Quantum Max Cut on a triangle-free graph with 6 vertices and 7 edges, with weights

On 6 qubits, hᵢⱼ = (1 − SWAPᵢⱼ)/2 projects on a singlet. Bound the top eigenvalue λ of Σ w hᵢⱼ over the 7 edges:
w = 3 on 3–4
w = 2 on 2–3, 2–6, 4–5, 5–6
w = 1 on 1–2, 1–5

Bounds are rounded outwards (lower ones down, upper ones up). Percentages come from the printed bounds, and the share of λ that the matching achieves is rounded down.

Any state's score bounds λ from below. A maximum cut, {1,4,6} | {2,3,5}, misses 2–3, and scores 11/2 as a product state. Singlets on the matching 1–2, 3–4, 5–6 leave 1/4 on the other edges, and score 6 + 7/4 = 7.75.

From above, a star of d edges has Σh ≤ (d+1)/2, so the positive parts of 2⟨h⟩ − 1 form a fractional matching. Its dual, yᵢ + yⱼ ≥ w with y = 2 on {4} and 1 on {2,3,5,6} (0 elsewhere), gives λ ≤ (13 + 6)/2 = 9.5.

Squares of Hermitian operators are nonnegative, and expand by h² = h and {hᵢⱼ, hᵢₖ} = (hᵢⱼ + hᵢₖ − hⱼₖ)/2. Images are under (2 5)(3 4).
  (8 − 4h₁₂ − 3h₂₃ − 5h₂₆)² = 64 − 32h₁₂ − 25.5h₂₃ − 37.5h₂₆ − 6h₁₃ − 10h₁₆ − 7.5h₃₆, weight 10, 2 images
  (9 − 5h₂₃ − 7h₃₄)² = 81 − 47.5h₂₃ − 59.5h₃₄ − 17.5h₂₄, weight 8, 2 images
  (3 − 2(h₂₆ + h₅₆))² = 9 − 6(h₂₆ + h₅₆) − 2h₂₅, weight 43
The weighted sum is ≥ 0, with constant 2×10×64 + 2×8×81 + 43×9 = 2963. Dropping non-edges, each coefficient of −h should reach 318w:
  1–2, 1–5: 10×32 = 320
  2–3, 4–5: 10×25.5 + 8×47.5 = 635, short by 1 each
  2–6, 5–6: 10×37.5 + 43×6 = 633, short by 3 each
  3–4: 2×8×59.5 = 952, short by 2
Since h ≤ 1, λ ≤ (2963 + 10)/318 < 9.3491.

Diagonalization certifies 8.66227 ≤ λ ≤ 8.66228. Measured from the lower end, the stars are 9.7% off and these squares 7.9%. At level k of a hierarchy, a semidefinite program finds the best sum of squares of degree-k polynomials in Paulis or swaps:
  Pauli level 1 (9 moments): λ ≤ 11.2188, 30% off
  swap level 1 (34 moments): λ ≤ 8.6635, 0.014% off
  Pauli level 2 (34 moments): λ ≤ 8.66228, <0.001% off
  swap level 2 (43 moments, 0.1 s): λ ≤ 8.66228, <0.001% off

Total spin 3 scores 0. For each lower total spin S, the top eigenvalue, and its bound from swap level 1 with ⟨hS²⟩ = S(S+1)⟨h⟩ imposed:
  S = 2, irrep [5,1], dimension 6 − 1 = 5: 4.5; bound 4.501
  S = 1, irrep [4,2], dimension 15 − 6 = 9: x/2 ≈ 7.482, where x⁴ − 35x³ + 419x² − 2005x + 3316 = 0; bound 7.572
  S = 0, irrep [3,3], dimension 20 − 15 = 5: x/2 ≈ 8.662, where x² − 22x + 81 = 0; bound 8.663
Only S = 0 has a bound reaching λ.

By the printed squares alone, the matching achieves 7.75/9.3491 ≥ 82.8% of λ.